Random pinning in a harmonic hexagonal close-packed lattice: the zero-point energy

Atoms of mass 1 on the infinite hexagonal close-packed lattice have one displacement x each. A site has 6 in-plane bonds and 6 interlayer bonds. A bond costs ½K(x_i − x_j)², with K = 1 (in-plane) and 3 (interlayer), and each site has a tether ½x². Independently, with probability 3/4, each tether has its stiffness multiplied by 9.
Bound the quantum ground-state energy per atom, e, with ħ = 1.

Bounds and ranges, including those in percent, are rounded outwards (lower ends down, upper ends up). Gaps and other percentages come from the printed bounds.

Let ξ = 1 or 9 be the factor on a tether's stiffness, so that ξ_k = ⟨ξᵏ⟩ = 7, 61, 547, 4921. With D the force-constant matrix in mass-weighted coordinates, e = ½ tr √D per atom. This is 2.461076 to 2.461078 if every ξ = 1, and 2.849269 to 2.849270 if every ξ = 9. It is jointly concave in the ξ's and, as a trace norm, jointly convex in their square roots. By Jensen's inequality, the uniform crystal with ξ = 7 gives e ≤ 2.7582, and that with ξ = 25/4 = ⟨√ξ⟩² gives e ≥ 2.7231. Raising one ξ lowers D^(−1/2), and with it the slope of e in any other, so e is also concave in the probability. Two pure domains thus give e ≥ 1/4 × 2.461076 + 3/4 × 2.849269 ≥ 2.7522.

At most μ₀ = 1 mode per atom can have ω > 0. The moments μ_k = tr Dᵏ per atom are sums over closed walks on the atoms. Staying has the weight (24 + ξ)/m, and stepping along a bond −K/m. Using one tether j times brings a factor ξ_j:
μ₁ = 24 + ξ₁ = 31
μ₂ = 636 + 48ξ₁ + ξ₂ = 1033
μ₃ = 17808 + 1908ξ₁ + 72ξ₂ + ξ₃ = 36103
μ₄ = 517500 + 71232ξ₁ + 3696ξ₂ + 120ξ₁² + 96ξ₃ + ξ₄ = 1304893

Now 2e sums ω over the modes, and μ_k sums ω²ᵏ. By Hölder's inequality, e ≤ ½√(μ₀μ₁) ≤ 2.7839 and e ≥ ½√(μ₁³/μ₂) ≥ 2.6851. Polynomials that are nonnegative for ω ≥ 0 and have no odd power beyond ω, summed over the modes, do better:
(ω − 4)²(ω − 6)²(ω² + 20ω + 124) = ω⁶ − 128ω⁴ + 9328ω² − 48000ω + 71424 ≥ 0, so 96000e ≤ 71424μ₀ + 9328μ₁ − 128μ₂ + μ₃, or e ≤ 2.7550.
ω(ω − 5)²(ω − 6)²(151ω³ + 3322ω² + 26431ω + 79860) = 151ω⁸ − 19322ω⁶ + 970471ω⁴ − 28919700ω² + 71874000ω ≥ 0, so 143748000e ≥ 28919700μ₁ − 970471μ₂ + 19322μ₃ − 151μ₄, or e ≥ 2.7447.

Such polynomials with n double roots need the moments up to μ_2n, and the best roots are Gauss nodes. The moments are exact, from an expansion in the fluctuations of ξ with the listed number of terms.
n | μ_2n/μ_(2n−1) | terms | e ≥ | e ≤ | gap/upper bound | seconds from n − 1 to n
2 | 36.1 | 82 | 2.7457 | 2.7545 | 0.32% | 0.005
3 | 37.8 | 422 | 2.75180 | 2.75306 | 0.046% | 0.01
4 | 38.9 | 2160 | 2.752712 | 2.752922 | 0.0076% | 0.03
5 | 39.6 | 10700 | 2.752867 | 2.752906 | 0.0014% | 0.2
6 | 40.2 | 52212 | 2.752895 | 2.752903 | 0.00029% | 0.7
In all, 2.752895 ≤ e ≤ 2.752903.

The random mixture lies 0.024% to 0.025% above two pure domains. At other probabilities, with n = 7:
probability | μ₁ | μ₂ | e ≥ | e ≤ | excess over domains
0.1 | 25.8 | 731.4 | 2.500237 | 2.500300 | 0.013% to 0.017%
0.25 | 27 | 801 | 2.558882 | 2.558911 | 0.029% to 0.031%
0.5 | 29 | 917 | 2.656133 | 2.656141 | 0.036% to 0.037%
0.9 | 32.2 | 1102.6 | 2.810766 | 2.810767 | 0.011% to 0.012%